The terms of spin 3/2 of i¹⁹ with Coulomb repulsion on a sphere: a test of Hund's first rule by pair counting

19 electrons occupy the 26 states of one l = 6 shell, without spin–orbit coupling. With n_λ the number of pairs of orbital angular momentum λ,
H = 100 n₀ + 28 n₁ + 29 n₂ + 6 n₃ + 8 n₄ − 6 n₅ − 2 n₆ − 12 n₇ − 6 n₈ − 14 n₉ − 4 n₁₀ − 11 n₁₁ + 22 n₁₂,
scaled and rounded from Coulomb repulsion on a sphere's surface, less its monopole part. Bound E, the lowest of the 3,496 terms of spin 3/2, and compare it with the term that Hund's rules pick.

Bounds are rounded outwards (lower ones down, upper ones up), the certificate's collected terms down, and the distance to Hund's term up. Gaps and percentages come from the printed numbers.

Hund's term ⁸(L = 21) occurs once and contains the determinant with m = 6, …, −6 up and m = 6, 5, 4, 3, 2, 1 down. That has n₀ = 6/13, n₁ = 57/13, n₂ = 30/13, n₃ ≈ 10.57, n₄ = 54/13, n₅ ≈ 17.19, n₆ = 6, n₇ ≈ 24.28, n₈ = 102/13, n₉ ≈ 31.98, n₁₀ = 126/13, n₁₁ ≈ 40.60 and n₁₂ = 150/13, so, from the unrounded numbers, E(⁸(L = 21)) ≈ −800.23. Likewise m = 6, 5, 4, 3, 2, 1, 0, −1, −2, −3, −4 up and m = 6, 5, 4, 3, 2, 1, 0, −1 down is a ⁴(L = 31) state with n₀ = 6/13, n₁ = 54/13, n₂ = 30/13, n₃ = 126/13, n₄ = 54/13, n₅ ≈ 15.67, n₆ = 6, n₇ ≈ 22.30, n₈ ≈ 8.43, n₉ ≈ 30.22, n₁₀ ≈ 11.42, n₁₁ ≈ 40.96 and n₁₂ ≈ 15.23, so, from the unrounded numbers, E ≤ −687.5.

Minimizing ⟨H⟩ over mean n_λ ≥ 0, under conditions that every state obeys, bounds E from below. Of the 171 pairs, spin 3/2 makes Y = n₁ + n₃ + n₅ + n₇ + n₉ + n₁₁ = S(S + 1)/2 + 3·19·17/8 = 123 triplets. So E ≥ −2010.0, at n₈ = 48 and n₉ = 123. The squares of the charge and spin multipoles of rank k ≤ 12 can't be negative: G_k = 19 + 2 Σ R_k n_λ ≥ 0 and G′_k = 57 + 2 (Σ_(λ odd) − 3 Σ_(λ even)) R_k n_λ ≥ 0, with the 6j symbol R_k = 13(−1)^λ{6 6 λ; 6 6 k}. The seven holes form pairs too. In a channel of w = 2λ + 1 (singlet) or 3(2λ + 1) (triplet) states, reordering the operators counts h_λ = n_λ + w(1 − 2·19/26) ≥ 0 of them, so n₀ ≥ 6/13, n₁ ≥ 54/13, n₂ ≥ 30/13, n₃ ≥ 126/13, n₄ ≥ 54/13, n₅ ≥ 198/13, n₆ ≥ 6, n₇ ≥ 270/13, n₈ ≥ 102/13, n₉ ≥ 342/13, n₁₀ ≥ 126/13, n₁₁ ≥ 414/13 and n₁₂ ≥ 150/13. With v particles unpaired (the seniority), the quasi-spin Casimir gives n₀ = (19 − v)(9 − v)/52. The levels divide into 18 with v = 3, 388 with v = 5 and 3,090 with v = 7, so n₀ ≤ 24/13.

Each step imposes the violated condition that raises the bound most. Only the closest runners-up are named, and bounds come from the unrounded minima.
1. G₂ = 19 + (770 n₀ + 715 n₁ + 609 n₂ + 460 n₃ + 280 n₄ + 85 n₅ − 105 n₆ − 266 n₇ − 370 n₈ − 385 n₉ − 275 n₁₀ + 484 n₁₂)/385 is −150 there. Imposing G₂ ≥ 0 gives E ≥ −1483.4, at n₆ ≈ 39.42, n₈ = 455/53 and n₁₁ = 123. In its place, n₁₂ ≥ 150/13 would give −1687.0, n₃ ≥ 126/13 would give −1816.2 and n₁ ≥ 54/13 would give −1835.6.
2. G₄ = 19 + (47124 n₀ + 35904 n₁ + 17136 n₂ − 2907 n₃ − 17297 n₄ − 20880 n₅ − 12600 n₆ + 3066 n₇ + 16542 n₈ + 16632 n₉ − 1584 n₁₀ − 22869 n₁₁ + 9801 n₁₂)/23562 is −115 there. Imposing G₄ ≥ 0 gives E ≥ −1031.7, at n₃ ≈ 39.35, n₈ = 48, n₉ ≈ 19.89 and n₁₁ ≈ 63.76. In its place, n₁₂ ≥ 150/13 would give −1309.0, G₅ (which was −89) would give −1312.6 and n₉ ≥ 342/13 would give −1324.0.
3. G₆ = 19 + (14212 n₀ + 7106 n₁ − 1938 n₂ − 6460 n₃ − 3800 n₄ + 2451 n₅ + 5253 n₆ + 1086 n₇ − 4710 n₈ − 2365 n₉ + 5797 n₁₀ − 2904 n₁₁ + 484 n₁₂)/7106 is −81.3 there. Imposing G₆ ≥ 0 gives E ≥ −888.5, at n₃ ≈ 38.45, n₅ ≈ 14.40, n₆ = 48, n₉ ≈ 55.03 and n₁₁ ≈ 15.12. In its place, n₁₂ ≥ 150/13 would give −971.8.
4. Imposing n₁₂ ≥ 150/13 gives E ≥ −853.9, at n₃ ≈ 24.11, n₅ ≈ 15.08, n₆ = 474/13, n₉ ≈ 55.70, n₁₁ ≈ 28.10 and n₁₂ = 150/13. In its place, G₈ (which was −57) would give −856.5.
5. Imposing n₀ ≥ 6/13 gives E ≥ −826.6, at n₀ = 6/13, n₃ ≈ 23.29, n₅ ≈ 13.79, n₆ = 36, n₉ ≈ 55.48, n₁₁ ≈ 30.44 and n₁₂ = 150/13. In its place, G₈ (which was −44) would give −828.9.
6. G₈ = 19 + (49742 n₀ + 7106 n₁ − 23902 n₂ − 9367 n₃ + 17461 n₄ + 8835 n₅ − 16485 n₆ − 3801 n₇ + 18657 n₈ − 15191 n₉ + 6193 n₁₀ − 1331 n₁₁ + 121 n₁₂)/24871 is −43.3 there. Imposing G₈ ≥ 0 gives E ≥ −802.2, at n₀ = 6/13, n₃ ≈ 25.43, n₅ ≈ 19.36, n₈ ≈ 3.31, n₉ ≈ 42.56, n₁₀ ≈ 32.69, n₁₁ ≈ 35.65 and n₁₂ = 150/13. In its place, G′₆ (which was −75) would give −806.9.
7. Imposing n₂ ≥ 30/13 gives E ≥ −789.9, at n₀ = 6/13, n₂ = 30/13, n₃ ≈ 21.11, n₅ ≈ 21.99, n₈ ≈ 4.44, n₉ ≈ 43.00, n₁₀ ≈ 29.25, n₁₁ ≈ 36.90 and n₁₂ = 150/13. In its place, n₄ ≥ 54/13 would give −795.6.
8. Imposing n₄ ≥ 54/13 gives E ≥ −783.3, at n₀ = 6/13, n₂ = 30/13, n₃ ≈ 18.63, n₄ = 54/13, n₅ ≈ 23.24, n₈ ≈ 2.32, n₉ ≈ 46.82, n₁₀ ≈ 27.22, n₁₁ ≈ 34.32 and n₁₂ = 150/13. In its place, n₁ ≥ 54/13 would give −786.4.
9. Imposing n₁ ≥ 54/13 gives E ≥ −779.8, at n₀ = 6/13, n₁ = 54/13, n₂ = 30/13, n₃ ≈ 12.32, n₄ = 54/13, n₅ ≈ 11.53, n₈ ≈ 2.32, n₉ ≈ 44.41, n₁₀ ≈ 27.22, n₁₁ ≈ 50.58 and n₁₂ = 150/13. In its place, G₁₁ (which was −10) would give −781.7.
10. Imposing n₇ ≥ 270/13 gives E ≥ −779.2, at n₀ = 6/13, n₁ = 54/13, n₂ = 30/13, n₃ ≈ 14.44, n₄ = 54/13, n₆ ≈ 0.764, n₇ = 270/13, n₈ ≈ 2.85, n₉ ≈ 30.26, n₁₀ ≈ 25.93, n₁₁ ≈ 53.38 and n₁₂ = 150/13. In its place, G′₇ (which was −35) would give −779.6.
11. Imposing n₅ ≥ 198/13 gives E ≥ −779.2, at n₀ = 6/13, n₁ = 54/13, n₂ = 30/13, n₃ ≈ 9.71, n₄ = 54/13, n₅ = 198/13, n₆ ≈ 13.40, n₇ = 270/13, n₈ ≈ 11.62, n₉ ≈ 31.38, n₁₀ ≈ 4.52, n₁₁ ≈ 41.75 and n₁₂ = 150/13. In its place, G₃ (which was −44) would give −779.2.
12. G₅ = 19 − (5236 n₀ + 3366 n₁ + 578 n₂ − 1700 n₃ − 2320 n₄ − 1107 n₅ + 903 n₆ + 1974 n₇ + 930 n₈ − 1375 n₉ − 1749 n₁₀ + 1936 n₁₁ − 484 n₁₂)/2618 is −5.0 there. Imposing G₅ ≥ 0 gives E ≥ −775.0, at n₀ = 6/13, n₁ = 54/13, n₂ = 30/13, n₃ ≈ 10.37, n₄ = 54/13, n₅ = 198/13, n₆ ≈ 6.53, n₇ = 270/13, n₈ ≈ 11.63, n₉ ≈ 29.13, n₁₀ ≈ 11.37, n₁₁ ≈ 43.35 and n₁₂ = 150/13. In its place, n₁₀ ≥ 126/13 would give −776.0.
13. G₃ = 19 − (308 n₀ + 264 n₁ + 184 n₂ + 83 n₃ − 19 n₄ − 100 n₅ − 140 n₆ − 126 n₇ − 58 n₈ + 44 n₉ + 132 n₁₀ + 121 n₁₁ − 121 n₁₂)/154 is −2.74 there. Imposing G₃ ≥ 0 gives E ≥ −774.9, at n₀ = 6/13, n₁ = 54/13, n₂ = 30/13, n₃ ≈ 9.90, n₄ ≈ 4.80, n₅ = 198/13, n₆ ≈ 7.80, n₇ = 270/13, n₈ ≈ 11.19, n₉ ≈ 30.18, n₁₀ ≈ 9.90, n₁₁ ≈ 42.77 and n₁₂ = 150/13.
Now all 38 hold. For a certificate, subtract the conditions with rounded multipliers, collect terms, and give all 171 pairs the lowest coefficient:
H ≥ H − 10.74 G₂ − 3.806 G₄ − 0.9062 G₆ − 4.0405 h₁₂ − 68.636 h₀ − 7.2091 h₂ − 8.888 h₁ − 1.6327 h₇ − 0.37597 h₅ − 0.99456 G₅ − 0.064625 G₃ + 8.728 (Y − 123)
≥ −1215.7691 + 2.5779 n₀ + 2.5779 n₁ + 2.5781 n₂ + 2.5781 n₃ + 2.5783 n₄ + 2.5785 n₅ + 2.5787 n₆ + 2.5789 n₇ + 2.5791 n₈ + 2.5791 n₉ + 2.5789 n₁₀ + 2.5786 n₁₁ + 2.5782 n₁₂
≥ −1215.7691 + 171·2.5779 ≥ −775.0. The unrounded certificate, which isn't printed, proves the stronger −774.9.

The best S = 3/2 vector in 4,584 determinants, with n_λ ≈ 0.46, 4.21, 2.48, 10.01, 4.74, 16.06, 7.17, 22.65, 9.50, 30.32, 11.34, 39.76, 12.31, gives E ≤ −741.7. Its excess of 33.3 over −775.0 comes from the certificate's terms (multiplier times value in the unrounded state), led by 10.74·0.946 for G₂ (31%), 3.806·2.16 for G₄ (25%), 0.9062·3.58 for G₆ (10%), 4.0405·0.776 for h₁₂ (9%) and 1.6327·1.88 for h₇ (9%). The linear program (10 ms) leaves a gap of 57% of 58.6, that vector's distance to ⁸(L = 21). For O cubic in the fermion operators, O†O + OO† ≥ 0 has no three-body part. These T1 and T2 conditions (0.3 s) raise the bound to −755.3 (gap 23%).
So 44.9 ≤ E − E(⁸(L = 21)) ≤ 58.6, with the lower bound from the run with T1 and T2, whose own certificate isn't printed. The terms of spin 3/2 obey Hund's first rule, as is proved from step 7 on.

Lower and upper bounds on the lowest term of each spin, measured from ⁸(L = 21):
S | how many | linear program | + T1, T2 | at most
7/2 | 94 | −20.1 | −7.8 | 0.0
5/2 | 994 | 5.2 | 22.2 | 33.8
3/2 | 3,496 | 25.3 | 44.9 | 58.6
1/2 | 4,484 | 38.4 | 58.8 | 74.7
The ground state has S = 7/2, and a change of spin costs at least 22.2.